Local energies of the spin-½ Ising comb with a field along x and a field along z

Each cell n ∈ ℤ has spins aₙ and bₙ of length ½ (ħ = 1), and

H = Σₙ [−aᶻₙaᶻₙ₊₁ − aᶻₙbᶻₙ − 0.75 (aˣₙ + bˣₙ) − 0.5 (aᶻₙ + bᶻₙ)].

Bound the ground-state energy per cell, e, by Barta's inequality with Jastrow functions.

Bounds are rounded outwards (lower ones down, upper ones and ⟨H⟩ up), but a fraction's decimal after ≈ is rounded to the nearest. Gaps come from the printed bounds.

No off-diagonal element in the z basis is positive. The ground state is then nonnegative, so for any ψ > 0, e is an average of the local energy Hψ/ψ per cell over configurations, and at least its minimum. A pattern lists the sites in the order a₁, b₁, a₂, … and repeats.

For ψ = 1 the local energy is −1.75 on ↑↑, −0.75 on ↑↓, −1.25 on ↑↑↑↓, −0.25 on ↑↓↓↑ and −17/12 on ↑↑↑↑↑↓, and a search of all patterns finds nothing lower than −1.75.

For ψ = Πₙ u^(aᶻₙ + bᶻₙ), lowering aᶻₙ multiplies ψ by u⁻¹; lowering bᶻₙ, by u⁻¹.

pattern | local energy | at u = 9/5
↑↑ | −1 − 0.75u⁻¹ | −1.4167
↑↓ | −0.375(u⁻¹ + u) | −0.8833
↓↓ | −0.75u | −1.3500
↑↑↑↓ | −0.5 − 0.5625u⁻¹ − 0.1875u | −1.1500
↑↑↑↑↑↓ | −2/3 − 0.625u⁻¹ − 0.125u | −1.2389

Each piece of the local energy depends on at most three consecutive spins, so a configuration is a path through overlapping words, and the lowest is a cycle. The table shows a few, including the lowest from a search of them all, the pattern ↑↑, so e ≥ −17/12 ≈ −1.4167.

For ψ = Πₙ u^(aᶻₙ + bᶻₙ) v^(2 (aᶻₙbᶻₙ + bᶻₙaᶻₙ₊₁)), lowering aᶻₙ multiplies ψ by u⁻¹ v^(−2bᶻₙ₋₁ − 2bᶻₙ); lowering bᶻₙ, by u⁻¹ v^(−2aᶻₙ − 2aᶻₙ₊₁).

pattern | local energy | at u = 2, v = 7/6
↑↑ | −1 − 0.75u⁻¹v⁻² | −1.2755
↑↓ | −0.375(u⁻¹v² + uv²) | −1.2760
↓↓ | −0.75uv⁻² | −1.1020
↑↑↑↓ | −0.5 − 0.1875(u⁻¹v⁻² + uv²) − 0.375u⁻¹ | −1.2668
↑↑↑↓↑↓ | −1/3 − 0.125(u⁻¹v⁻² + u⁻¹v²) − 0.25(u⁻¹ + uv²) | −1.2699

With words of three spins, the search finds no cycle below the pattern ↑↓, so e ≥ −245/192 ≈ −1.2760.

For ψ = Πₙ u^(aᶻₙ) v^(bᶻₙ) w^(2 aᶻₙbᶻₙ) t^(2 aᶻₙaᶻₙ₊₁), lowering aᶻₙ multiplies ψ by u⁻¹ w^(−2bᶻₙ) t^(−2aᶻₙ₋₁ − 2aᶻₙ₊₁); lowering bᶻₙ, by v⁻¹ w^(−2aᶻₙ).

pattern | local energy | at u = 7/3, v = 7/3, w = 6/5, t = 5/4
↑↑ | −1 − 0.375(u⁻¹w⁻¹t⁻² + v⁻¹w⁻¹) | −1.2196
↑↓ | −0.375(u⁻¹wt⁻² + vw) | −1.1734
↓↑ | −0.375(v⁻¹w + uwt⁻²) | −0.8649
↓↓ | −0.375(vw⁻¹ + uw⁻¹t⁻²) | −1.1958
↑↑↑↓ | −0.5 − 0.1875(u⁻¹w⁻¹t⁻² + u⁻¹wt⁻² + v⁻¹w⁻¹ + vw) | −1.1965
↑↑↑↑↑↓ | −2/3 − 0.25(u⁻¹w⁻¹t⁻² + v⁻¹w⁻¹) − 0.125(u⁻¹wt⁻² + vw) | −1.2042

With words of five spins, the search finds no cycle below the pattern ↑↑, so e ≥ −683/560 ≈ −1.2196.

A matrix-product state of bond dimension 4 gives e ≤ −1.199707. Each row below optimizes one factor for every product of z components of its type. Distances count places in the order above. The factors printed above were simplified, so a row of the same type can do better. A gap is the distance to −1.199707 as a fraction of |e| ≈ 1.199707.

products | factors | e ≥ | gap | some lowest patterns | ⟨H⟩ in ψ | time
one site | 2 | −1.402 | 17% | ↑↑, ↓↓ | −1.055 | 0.01 s
pairs, distance ≤ 1 | 4 | −1.269 | 5.8% | ↑↑, ↑↓, ↓↑ | −1.151 | 0.01 s
pairs, distance ≤ 2 | 6 | −1.2030 | 0.27% | ↑↑, ↑↓, ↓↓ | −1.19915 | 0.01 s
pairs, distance ≤ 3 | 8 | −1.2030 | 0.27% | ↑↑, ↑↓, ↓↓ | −1.19928 | 0.02 s
pairs, distance ≤ 4 | 10 | −1.2020 | 0.19% | ↑↑, ↑↓, ↓↓ | −1.19923 | 0.07 s
pairs, distance ≤ 5 | 12 | −1.2020 | 0.19% | ↑↑, ↑↓, ↓↓ | −1.19923 | 0.09 s
pairs, distance ≤ 6 | 14 | −1.2017 | 0.17% | ↑↑, ↑↓, ↓↓ | not computed | 0.5 s
degree ≤ 4, distance ≤ 2 | 8 | −1.2010 | 0.11% | ↑↑, ↑↓, ↓↓ | −1.19961 | 0.04 s
degree ≤ 4, distance ≤ 3 | 16 | −1.2008 | 0.091% | ↑↑, ↑↓, ↓↑ | −1.19965 | 0.3 s

So local energies and that state give −1.2008 ≤ e ≤ −1.199707. The lower bound comes from the optimized factors of the row “degree ≤ 4, distance ≤ 3”, by a separate certificate that is not printed. For comparison, locally translation-invariant density matrices on seven spins give e ≥ −1.199709 (0.4 s). Altogether, with those density matrices, −1.199709 ≤ e ≤ −1.199707.